Weighted cluster bounds for the Kondo–Heisenberg model on the square lattice with flux π at n = 1

Spin-½ electrons move on an infinite two-dimensional lattice with sites A and B in each cell. Each site i also has a localized spin ½, labelled i′. Each cell's bonds, with the far end's cell offset in brackets, are of two types:
  α: A–B, B–A(1,0), with t = 1
  β: A–A(0,1), with t = 1; B–B(0,1), with t = −1
Each site has four bonds.

  H = Σ_bonds [−t T_ij + J′ S_i′·S_j′] + Σ_sites J_K S_i·S_i′,

with T_ij = Σ_σ (c†_iσ c_jσ + h.c.) and S_i the spin at i. Here J′ = 1 and J_K = 6. There is n = 1 electron per site, and e is the ground-state energy per site. How well do clusters of 2 to 5 sites bound e from below?

Bounds are rounded outwards (lower ones down, upper ones up), and levels are rounded down unless marked “about”. Gaps and percentages come from the printed numbers.

Single bonds. Sharing each site's terms equally among its bonds writes H as a sum of two-site operators h.
  α, 2 per cell: h = −T_12 + S_1′·S_2′ + 1.5(S_1·S_1′ + S_2·S_2′). With N = 0 to 4 electrons the lowest levels are −0.75, −0.625 − 0.75√3 ≥ −1.9241, −3.2229, −0.625 − 0.75√3 ≥ −1.9241 and −0.75.
  β, 2 per cell: the same h as α.
The minima add, so e ≥ [2 × (−3.2229) + 2 × (−3.2229)]/2 = −6.4458.

Upper bounds come from trial states. Uncorrelated sites, filled at random so as to minimize just the on-site terms, have energy −4.5. A Fermi sea among frozen local spins (hardly any net spin) gives e ≤ −2.9651. Separate strips holding 3/4 of the bonds, in matrix-product states of bond dimension 120, give e ≤ −4.7334. A gap is the distance from a lower bound to −4.7334, relative to the energy −4.5 + 4.7334 = 0.2334 gained over the uncorrelated sites.

Anderson's clusters. Averaging a ground state over the lattice's symmetries keeps its energy and gives equivalent terms equal means. All sites are equivalent. Symmetries may change signs of c, so within a type a hopping on a bond of opposite t counts with a minus sign. So if a cluster operator h has the same total coefficient, for each type of term, as one cell of H, then 2e = ⟨h⟩, which is at least the lowest level λ of h over all sectors of particle number and Sᶻ. Particle–hole symmetry makes a chemical potential unnecessary. A cluster's means refer to the lowest state of h, or to a mixture if there are several. The table gives the lower bound on e when each total is shared equally, and when the shares are optimized. Sites are named by position, so B10 is site B of cell (1,0).
row | sites | shape | bonds | largest sector | equal weights | optimized | gap | seconds
(a) | A00 B00 A01 | path | 1α 1β | 56 | −5.7465 | −5.3533 | 266% | <0.1
(b) | A00 B00 A01 B01 | 4-ring | 2α 2β | 346 | −5.2820 | −5.2820 | 235% | 0.1
(c) | A00 B00 B01 A10 | star | 2α 1β | 346 | −5.7606 | −5.0994 | 157% | 0.2
(d) | A00 B00 A01 B01 A02 | 4-ring, one dangling site | 2α 3β | 2252 | −5.3273 | −5.0805 | 149% | 4
(e) | B00 A01 B01 B02 A11 | star | 2α 2β | 2252 | −5.4249 | −4.8649 | 56% | 0.8
With equal weights (c), (d) and (e) each lose to some smaller cluster. Optimized, (c) with 4 sites beats every equal-weight row. At equal size, optimized (c) beats (b) and (e) beats (d) despite having fewer bonds.

Number the sites as listed, from 1. Row (a) has bonds α 12, β 13. Its optimized weights round to
  h = −2 T_12 − 2 T_13 + 11.45 S_1·S_1′ + 0.28 S_2·S_2′ + 0.27 S_3·S_3′ + 2 S_1′·S_2′ + 2 S_1′·S_3′.
With 0, 1, 2, … electrons the lowest levels are about −2.00, −9.66, −10.54, −10.707, −10.54, −9.66, −2.00. The proved minimum gives e ≥ −10.7066/2 = −5.3533.

Row (c) has bonds α 12 24, β 23. Its optimized weights round to
  h = −2(T_12 + T_24)/2 + 2 T_23 + 0.1(S_1·S_1′ + S_4·S_4′)/2 + 11.05 S_2·S_2′ + 0.85 S_3·S_3′ + 2(S_1′·S_2′ + S_2′·S_4′)/2 + 2 S_2′·S_3′.
The levels are about −1.78, −9.15, −10.08, −10.169, −10.199, −10.169, −10.08, −9.15, −1.78. The proved minimum gives e ≥ −10.1987/2 ≥ −5.0994.

Row (e) has bonds α 23 35, β 13 34. In its certificate, h is the sum over rows of the coefficient times the average of the operators.
operators | equal share | mean at equal shares (uncertified) | optimized coefficient, rounded
S_i·S_i′, total 12:
  S_1·S_1′, S_4·S_4′ | 2/5 | −0.64 | 0.39
  S_2·S_2′, S_5·S_5′ | 2/5 | −0.64 | 0.4
  S_3·S_3′ | 1/5 | −0.37 | 11.21
The terms that leave no choice add −2(T_23 + T_35)/2 − 2(−T_13 − T_34)/2 + 2(S_2′·S_3′ + S_3′·S_5′)/2 + 2(S_1′·S_3′ + S_3′·S_4′)/2.
The levels are about −1.50, −9.01, −9.38, −9.49, −9.60, −9.730, −9.60, −9.49, −9.38, −9.01, −1.50. The proved minimum gives e ≥ −9.7297/2 ≥ −4.8649. Equal weights let ⟨S_3·S_3′⟩ exceed ⟨S_2·S_2′⟩ by 0.27, and the optimum brings both to about −0.66.

Reweighting (e) gains 0.5600, or 81% of its gap at equal weights.

The gap 0.1315 of (e) splits among the terms of H by the difference of their uncertified means (each T as on the first bond of its type):
term | coefficient per site | mean in the bound | in the best trial state | part of the gap
T_ij on α bonds | −1 | 0.34758 | 0.14234 | 0.205
T_ij on β bonds | −1 | 0.34758 | 0.27996 | 0.068
S_i·S_i′ | 6 | −0.65999 | −0.70257 | −0.255
S_i′·S_j′ on α bonds | 1 | −0.10488 | −0.03247 | 0.072
S_i′·S_j′ on β bonds | 1 | −0.10488 | −0.06326 | 0.042

Result: −4.8649 ≤ e ≤ −4.7334, a gap of 56%. The lower bound comes from row (e), as worked above.